The order of the levels of an ion with a frozen exponential core

In the continuum in three dimensions, H = −½∇² + V(r) in atomic units, with V(r) = −6/r − 2(1/r + 1)e^(−2r). A level's label starts with its number of radial nodes plus ℓ + 1. In what order do the lowest levels come, and how short a proof does each step have?

Bounds are rounded outwards (lower ones down, upper ones up), and each staircase's heights away from the curve that it bounds, sometimes with an extra margin. Gaps between levels come from the printed numbers.

At a fixed energy ε, w = √r times the radial function obeys w″ = Qw in the variable ln r, with Q = (ℓ + ½)² + 2r²(V − ε). By Sturm's theorem its zeros count the sector's levels below ε, and raising Q can only remove zeros. So a staircase above Q can prove that one level is below ε, and a staircase below Q that the next is above. The table lists consecutive levels from a validated integration, with the running number of states, not counting spin. It then gives the gap to the next level, between the middles of their intervals and relative to the lower one's binding energy, a separating ε, and the fewest steps found for the two staircases, with at most 60 each and round radii.

level | E between | states | gap | ε | steps
1s | −30.05 and −30.04 | 1 | 79% | −13 | 5 + 4
2s | −6.3824 and −6.3823 | 2 | 1.3% | – | none found
2p | −6.3001 and −6.3000 | 5 | 61% | −4 | 5 + 7
3s | −2.4663 and −2.4662 | 6 | 2.2% | – | none found
3p | −2.4124 and −2.4123 | 9 | 4.8% | – | none found
3d | −2.296 and −2.295 | 14 | 43% | −1.8 | 6 + 10
4s | −1.3013 and −1.3012 | 15 | 2.0% | – | none found
4p | −1.2756 and −1.2755 | 18 | 4.0% | – | none found
4d | −1.2249 and −1.2248 | 23 | – | – | –

On a step of height ±k², let a be k times its length in ln r. Then y = w′/w becomes k(y + k tanh a)/(k + y tanh a) for +k², and k(y − k tan a)/(k + y tan a) for −k². A finite first step starts w at y = k, and the last step adds a zero if it's entered with y < −k. A wall is an infinitely high step, which starts w at zero or ends the count. Each row gives the radius where a step ends, its height (proved in interval arithmetic), a, the new y and the zeros so far. The proof itself uses unrounded a and y.

For 1s < −13, Q = 0.25 − 12r + 26r² + (−4r − 4r²)e^(−2r), and a staircase above Q must give at least one zero:
r | height | a | y | zeros
0.049 | 0.26 | – | 0.5099 | 0
0.115 | −0.46 | 0.5786 | 0.04486 | 0
0.42 | −1.19 | 1.413 | −5.413 | 0
0.81 | 6.43 | 1.665 | 3.092 | 1
∞ | wall | – | – | 1

For 2s > −13, Q = 0.25 − 12r + 26r² + (−4r − 4r²)e^(−2r), and a staircase below Q must give at most one zero:
r | height | a | y | zeros
0.014 | 0.03 | – | 0.1732 | 0
0.055 | −0.54 | 1.005 | −0.7183 | 0
0.66 | −1.9 | 3.425 | −1.321 | 1
∞ | 2.48 | – | k ≈ 1.575 | 1

For 2p < −4, Q = 2.25 − 12r + 8r² + (−4r − 4r²)e^(−2r), and a staircase above Q must give at least one zero:
r | height | a | y | zeros
0.22 | 2.26 | – | 1.503 | 0
0.4 | −0.69 | 0.4966 | 0.5317 | 0
1.1 | −2.27 | 1.524 | −3.708 | 0
1.95 | 8.81 | 1.699 | 5.531 | 1
∞ | wall | – | – | 1

For 3s > −4, Q = 0.25 − 12r + 8r² + (−4r − 4r²)e^(−2r), and a staircase below Q must give at most two zeros:
r | height | a | y | zeros
0.0125 | 0.05 | – | 0.2236 | 0
0.039 | −0.36 | 0.6827 | −0.2028 | 0
0.089 | −1.08 | 0.8574 | −1.812 | 0
0.34 | −3.83 | 2.623 | −0.4551 | 1
1.35 | −5.43 | 3.213 | −0.6311 | 2
1.85 | −2.23 | 0.4705 | −1.771 | 2
∞ | 4.9 | – | k ≈ 2.214 | 2

For 3d < −1.8, Q = 6.25 − 12r + 3.6r² + (−4r − 4r²)e^(−2r), and a staircase above Q must give at least one zero:
r | height | a | y | zeros
0.6 | 6.26 | – | 2.502 | 0
1 | −0.81 | 0.4597 | 0.8653 | 0
2.15 | −3.23 | 1.376 | −2.395 | 0
2.85 | 1.15 | 0.3023 | −6.032 | 0
4.5 | 25.14 | 2.290 | 6.269 | 1
∞ | wall | – | – | 1

For 4s > −1.8, Q = 0.25 − 12r + 3.6r² + (−4r − 4r²)e^(−2r), and a staircase below Q must give at most three zeros:
r | height | a | y | zeros
0.0091 | 0.1 | – | 0.3162 | 0
0.028 | −0.2 | 0.5026 | 0.05068 | 0
0.061 | −0.7 | 0.6515 | −0.5614 | 0
0.115 | −1.5 | 0.7766 | −3.210 | 0
0.31 | −4 | 1.983 | 0.2913 | 1
0.49 | −5.9 | 1.112 | −3.723 | 1
2.5 | −10.5 | 5.281 | 0.4830 | 3
3.1 | −7.5 | 0.5891 | −1.205 | 3
3.9 | −2.5 | 0.3630 | −2.541 | 3
∞ | 8.1 | – | k ≈ 2.846 | 3